Adsorbed layer on the triangular lattice, with a hard core, V₃ and V₅

The infinite triangular lattice consists of the integer points (x, y), with metric R² = x² + xy + y². Each site has an occupation n = 0 or 1, and H = Σ V nᵢnⱼ, counting each pair once, with couplings labelled by symmetry class. No two particles may form a pair of class 1 or 2. The particles model adatoms on the fcc hollow sites of a (111) face, ignoring any lower symmetry of the substrate.

class | R² | example | pairs per site
1 | 1 | (0,0) to (1,0) | 3
2 | 3 | (0,0) to (1,1) | 3
3 | 4 | (0,0) to (2,0) | 3
5 | 9 | (0,0) to (3,0) | 3

Bound the least energy per site E₀ at each coverage θ from 0 to close packing, for (V₃, V₅) = (4, −1) and (5, −2).

With spatial averages θ = ⟨n⟩ and P = ⟨nᵢnⱼ⟩, the energy per site is E = 3V₃P₃ + 3V₅P₅. An inequality that holds in every state of a small cluster can be averaged over all the cluster's symmetry images. That makes it a linear constraint on these moments in any configuration, periodic or not. Below, a, b, c, … are the values on a cluster's sites, in order, and brackets give the classes of their pairs. Coexisting domains of two structures attain the chord between their points (θ, E). Kanamori's method proves a chord to be E₀ by writing E minus the chord as a sum of nonnegative terms.

For (4, −1), E = 12P₃ − 3P₅. A search of periodic cells suggests these structures, with moments (θ, P₃, P₅):
I: the empty lattice; (0, 0, 0); E = 0
II: particles only at (0,0), with periods (3,0), (0,3) (9-site 3×3 cell); (1/9, 0, 1/9); E = −1/3
III: particles only where 2x − y ≡ 0 mod 7 (7-site √7×√7 cell); (1/7, 0, 0); E = 0
IV: particles only where 2x − y ≡ 0 mod 6 (6-site cell); (1/6, 1/18, 1/18); E = 1/2
V: particles only at (0,0), with periods (2,0), (0,2) (4-site 2×2 cell); (1/4, 1/4, 0); E = 3

On the straight row a (0,0), b (1,0), c (3,0) [ab excluded; bc in class 3; ac in 5], the integer N = a+b−c has ⟨N⟩ = θ and ⟨N²⟩ = 3θ − 2P₃ − 2P₅, so N(N−1) ≥ 0 gives L₁ = θ − P₃ − P₅ ≥ 0.
Chord I–II is exact, as E + 3θ = 3L₁ + 15P₃ ≥ 0.
On the 10-site cluster a (1,−1), b (2,−1), c (0,0), d (1,0), e (2,0), f (0,1), g (1,1), k (2,1), l (0,2), m (1,2), add these lines, whose means follow the arrows:
  a + m − 2(b + c + d + e + f + g + k + l) → −14θ
  2(bf + bk + ce + cl + el + fk) − (ag + dm) → 10P₃
  −4am → −4P₅
  2(bl + ck) − (ak + al + bm + cm) → 0, in a further class 4, with R² = 7
Over 28 allowed states the least sum is −2, so L₂ = 1 − 7θ + 5P₃ − 2P₅ ≥ 0.
Chord II–III is exact, as E − ((21/2)θ − 3/2) = (3/2)L₂ + (9/2)P₃ ≥ 0.
On the centred hexagon a (1,0), b (2,0), c (0,1), d (1,1), e (2,1), f (0,2), g (1,2) [ab, ac, ad, ae, af, bc, bd, be, bg, cd, cf, cg, de, df, dg, ef, eg, fg excluded; ag, bf, ce in 3], N = a+b+c+d+e+f+g has ⟨N⟩ = 7θ and ⟨N²⟩ = 7θ + 6P₃, so (N−1)(N−2) ≥ 0 gives L₃ = 1 − 7θ + 3P₃ ≥ 0.
Chord III–IV is exact, as E − (21θ − 3) = (3/2)L₂ + (3/2)L₃ ≥ 0.
On a (1,−1), b (2,−1), c (0,0), d (1,0), e (2,0), f (3,0), g (0,1), k (1,1), l (2,1), m (0,2), o (1,2), add:
  −(d + e + g + k + l + m) → −6θ
  em + gl → 2P₃
  −(ao + cf) → −2P₅
  fm − bo → 0, in class 4
Over 40 allowed states the least sum is −1, so L₄ = 1 − 6θ + 2P₃ − 2P₅ ≥ 0.
Chord IV–V is exact, as E − (30θ − 9/2) = 3L₃ + (3/2)L₄ ≥ 0.
Also 1/4 − θ = (3/4)L₁ + (1/4)L₃ + (3/4)P₅, so V is close-packed.

So at chemical potential μ the ground state has θ = 1/9 for −3 < μ < 21/2, θ = 1/7 for 21/2 < μ < 21 and θ = 1/6 for 21 < μ < 30. A linear program at fixed θ also bounds E₀, starting from the range that the one-site moment leaves each term alone (Fréchet's inequalities). The table gives its bound at the θ of II, III, IV and V as larger clusters are admitted, and the worst gap there, relative to |E| = 3 of V.

θ | 1/9 | 1/7 | 1/6 | 1/4 | gap
each term alone (Fréchet) | −1/3 | −3/7 | −1/2 | −3/4 | 125%
plus L on ≤ 3 sites | −1/3 | −3/7 | −1/2 | −3/4 | 125%
plus L on ≤ 7 sites | −1/3 | −3/7 | 1/3 | 3 | 14%
plus L on ≤ 10 sites | −1/3 | 0 | 1/2 | 3 | 0
plus L on ≤ 11 sites | −1/3 | 0 | 1/2 | 3 | 0

For (5, −2), E = 15P₃ − 6P₅. The candidates are:
I: θ = 0, E = 0
II: θ = 1/9, E = −2/3
IV: θ = 1/6, E = 1/2
V: θ = 1/4, E = 15/4

Chord I–II is exact, as E + 6θ = 6L₁ + 21P₃ ≥ 0.
Chord II–IV is exact, as E − (21θ − 3) = 3L₂ ≥ 0.
Chord IV–V is exact, as E − (39θ − 6) = 3L₃ + 3L₄ ≥ 0.
So θ = 1/9 for −6 < μ < 21 and θ = 1/6 for 21 < μ < 39.

The searches whose results were kept took 0.2 s, with candidate clusters and inequalities already listed.